Temple's bound with a proved gap for a C₈H₈ hydrocarbon with one pentagon in the Hubbard model

The molecule is C₈H₈, with the SMILES C=CC1=CC=CC1=C. Its eight carbons, numbered in that order, have one π orbital each, and the eight bonds are 1–2–…–8 and 3–7. The Hamiltonian is H = −t Σ hᵢⱼ + U Σ nᵢ↑nᵢ↓, where hᵢⱼ = Σσ (c†ᵢσ cⱼσ + h.c.) hops along a bond. Here t = 1 and U = 0.75, so energies are in units of t.

With eight π electrons and total spin 0, this finite lattice model has 1,764 multiplets, with energies E₀ ≤ E₁ ≤ …. We bound E₀ from both sides, using only products of the Hamiltonian with vectors.

Bounds are rounded outwards: lower ones (including Temple's ρ) down, and upper ones (the mean energies) up. Differences and percentages come from the printed numbers.

Temple's inequality says that a state with mean energy m and variance σ² gives E₀ ≥ m − σ²/(ρ − m), provided that m < ρ ≤ E₁. It follows from ⟨(H − E₀)(H − ρ)⟩ ≥ 0. A Ritz value for E₁ is an upper bound, so it can't serve as ρ. But the repulsion is positive, so no level Eⱼ falls as U grows, and at U = 0 all are known. The Hückel levels are −2.2427, −1.2858, −1, −0.4410, 0.2266, 1, 1.6896 and 2.0534. Listing their occupations from the lowest up, the free singlets begin:

level | occupations | energy
E₀ | 2222 | −9.9390
E₁ | 22211 | −9.2714
E₂ | 22121 | −8.7124
E₃ | 22202 | −8.6038
E₄ | 222101 | −8.4980
E₅ | 21221 | −8.4266
E₆ | 22112 | −8.0448
E₇ | 221201 | −7.9390

The free E₁ gives ρ = −9.272, but at U = 0.75 the best trial state has m = −8.5073176, which is above it. So start from E₇ ≥ −7.940 and raise U in steps, with the start and the steps planned from the numerical low spectrum up to the final U. Eⱼ ≥ x means that at most j levels lie below x, so finding i of them in a window under x leaves at most j − i below the window, there and at all larger U. Residuals verify each value to 10⁻⁴ (0.02 s in all, without the planning).

U | known | eigenvalues found below that | conclusion
0.05 | E₇ ≥ −7.940 | −7.94395 | E₆ ≥ −7.945
0.2 | E₆ ≥ −7.945 | −8.0248, −8.0784, −8.1856, −8.2893 | E₂ ≥ −8.290
0.5 | E₂ ≥ −8.290 | −8.2934 | E₁ ≥ −8.294

So ρ = −8.294 is valid at U = 0.75, whereas such a chain from E₂ or E₆ is estimated to end near −8.77 or −8.48. The trial states are Lanczos vectors grown from the free ground singlet, which has Σ⟨nᵢ↑nᵢ↓⟩ = 0.269 + 0.245 + 0.284 + 0.288 + 0.280 + 0.294 + 0.270 + 0.106 = 2.036, and so m ≈ −9.9390 + 0.75×2.036. The tridiagonal matrix begins with −8.41, −3.35, −2.62, −0.76, 0.31 on its diagonal and 0.64, 1.91, 3.06, 3.99 beside it. Lehmann's bound is Temple's for the vector of the same Krylov space that makes it highest. Widths are shares of the 0.0953 that m gains in all.

Lanczos steps | m ≥ E₀ | σ² | ρ − m | Temple | width | Lehmann | width
0 | −8.412 | 0.406 | 0.118 | −11.9 | 3660% | −11.9 | 3660%
1 | −8.491 | 0.0554 | 0.197 | −8.78 | 303% | −8.74 | 261%
2 | −8.5018 | 0.0192 | 0.2078 | −8.595 | 98% | −8.568 | 69%
3 | −8.505 | 0.00866 | 0.211 | −8.547 | 44% | −8.530 | 26%
4 | −8.5064 | 0.00368 | 0.2124 | −8.524 | 18% | −8.5164 | 10%
6 | −8.5072 | 0.000621 | 0.2132 | −8.5102 | 3.1% | −8.5090 | 1.9%
8 | −8.507308 | 0.000061 | 0.213308 | −8.50760 | 0.31% | −8.50751 | 0.21%
10 | −8.5073176 | 0.0000083 | 0.2133176 | −8.507357 | 0.041% | −8.507341 | 0.025%

Taking E₀ ≈ −8.5073176, after one step the upper bound is off by 0.016 and Temple's by 0.27. The inequality allows the admixed states to sit at ρ, 0.213 above E₀, while their typical excitation energy σ²/(m − E₀) is 0.0554/0.016 ≈ 3.5. The numerical E₁ ≈ −7.836 in place of ρ would narrow Temple's last bracket by a factor of 3.15. Temple's last bound is −8.507357, and Lehmann's best gives −8.507341 ≤ E₀ ≤ −8.5073176. This singlet is nondegenerate, with the next at least 0.2133176 higher.